Delsarte–Yudin bounds for 23 particles on the sphere S² with the Hertzian repulsion max(0, 1 − r/1.7)^(5/2)

N = 23 classical particles lie on the unit sphere in ℝ³, and r is the chord between two. The energy E sums max(0, 1 − r/1.7)^(5/2) over all 253 pairs, and E₀ is its minimum. Particles may coincide.

Bounds, including those on the energy's second difference in N, are rounded outwards (lower ones down, upper ones up). Gaps and the slack on the trial come from the printed bounds, and shares of the slack are rounded so that they add up.

Write max(0, 1 − r/1.7)^(5/2) as f(t), with t = x·y = 1 − r²/2. The zonal polynomials of S² are P₁ = t, P₂ = (3t² − 1)/2, P₃ = (5t³ − 3t)/2, P₄ = (35t⁴ − 30t² + 3)/8, P₅ = (63t⁵ − 70t³ + 15t)/8, … By the addition theorem, each structure factor S_k = 1 + (2/23) Σ_pairs P_k(t) is a sum of squares. For h = Σ c_k P_k,
E = 264.5 c₀ − 11.5 h(1) + Σ_pairs (f − h) + 11.5 Σ_(k≥1) c_k S_k,
so E₀ ≥ 264.5 c₀ − 11.5 h(1) if h ≤ f and c₁, c₂, … ≥ 0. Numerically f = 0.0917 + 0.208 P₁ + 0.201 P₂ + 0.130 P₃ + 0.0741 P₄ + 0.0489 P₅ + 0.0359 P₆ + 0.0262 P₇ + 0.0204 P₈ + … No coefficient with 1 ≤ k ≤ 20 is below −10⁻⁵.

Linear programs find h, and interval arithmetic proves h ≤ f. The dual optimum (uncertified) gives a particle w partners at each contact point t, and its first negative S_k shows the least degree worth trying next.
degree | t (w) with w ≥ 0.01 | f(t) | lower bound | next S_k ≤ −0.002 (k ≤ 30) | seconds
1 | −0.045 (22) | 0.009 | 2.1 | S₂ = −9.9 | 0.05
2 | −1 (5.5), 0.27 (16.5) | 0, 0.045 | 8.55 | S₃ = −10 | 0.04
3 | −0.601 (10.9), 0.496 (11.1) | 0, 0.107 | 13.74 | S₄ = −6.6 | 0.05
4 | −1 (2.4), −0.336 (11), 0.595 (8.6) | 0, 0.0003, 0.152 | 15.005 | S₅ = −6.3 | 0.05
5 | −0.794 (5.8), −0.082 (9.5), 0.661 (6.7) | 0, 0.007, 0.191 | 15.399 | S₆ = −3.8 | 0.06
7 | −0.998 (1), −0.72 (4.8), −0.272 (5), 0.186 (5.9), 0.704 (5.3) | 0, 0, 0.001, 0.031, 0.222 | 15.6121 | S₁₁ = −1.5 | 0.07
11 | −0.978 (1.2), −0.698 (4.8), −0.261 (4.8), 0.185 (5.9), 0.704 (5.3) | 0, 0, 0.001, 0.031, 0.222 | 15.6122 | S₁₂ = −3.7 | 0.07
15 | −0.984 (0.86), …, −0.341 (2.9), 0.051 (5.3), 0.308 (2.3), 0.706 (5.2) | 0, …, 0.0003, 0.016, 0.053, 0.223 | 15.6203 | S₁₈ = −1.6 | 0.09
30 | −0.994 (0.67), …, 0.022 (3.8), 0.114 (1.7), 0.321 (2.2), 0.707 (5.1) | 0, …, 0.013, 0.022, 0.055, 0.224 | 15.6206 | – | 0.2

The best of 300 descents has, numerically, the point group D3, 5 kinds of site (6 + 6 + 6 + 3 + 2) and the Delaunay coordinations 5 (×12), 6 (×11), with t from −1 to 0.753. Its S_k start 0, 9.0×10⁻⁵, 0.00068, 0.0089, 0.0054, 0.038, 0.11, 3.8. Its verified energy gives 15.6206 ≤ E₀ ≤ 15.6450. Random positions average 23.212, so the correlation energy (the amount that the upper bound saves) is 7.567. Relative to the correlation energy, the gap is 179% at degree 1, 94% at 2, 25% at 3, 8.5% at 4, 3.3% at 5, 0.43% at 7, 0.43% at 11, 0.33% at 15 and 0.32% at 30.

A short certificate is exactly
h = 0.086533 + 0.19369 P₁ + 0.17811 P₂ + 0.10215 P₃ + 0.04393 P₄ + 0.0188 P₅ + 0.00779 P₆ + 0.00174 P₇,
with h ≤ f proved on 37 subintervals. It has h(1) = 0.632743 against f(1) = 1, so E₀ ≥ 15.6114. Its slack on the trial is 0.0336. From unrounded values, the S_k supply 36.4% of that, including S₃ (2.4%), S₄ (13.5%), S₅ (3.5%), S₆ (10.0%) and S₇ (6.5%). The table shares out the rest, assigning the trial's pairs to the nearest local minimum of f − h.
t | P₁, P₂, P₃, P₄, P₅, P₆, P₇ | f | h | pairs | share of slack
−0.994 | −0.994, 0.982, −0.964, 0.941, −0.912, 0.878, −0.839 | 0 | −0.000017 | 16 | 1.1%
−0.716 | −0.716, 0.269, 0.156, −0.398, 0.387, −0.177, −0.096 | 0 | −0.000003 | 57 | 7.1%
−0.273 | −0.273, −0.388, 0.359, 0.12, −0.346, 0.073, 0.259 | 0.000934 | 0.000931 | 45 | 9.9%
0.188 | 0.188, −0.447, −0.265, 0.248, 0.296, −0.105, −0.29 | 0.031367 | 0.031366 | 72 | 10.5%
0.704 | 0.704, 0.243, −0.184, −0.409, −0.371, −0.138, 0.137 | 0.221701 | 0.221700 | 63 | 35.0%

The same h gives E₀ ≥ 0.0432665N² − 0.3163715N for every N.
N | lower | upper
21 | 12.4367 | 12.4697
22 | 13.9808 | 14.0018
23 | 15.6114 | 15.6450
24 | 17.3285 | 17.3518
25 | 19.1322 | 19.1713
With the best bounds for 23, this puts E₀(24) − 2E₀(23) + E₀(22) between 0.019 and 0.113.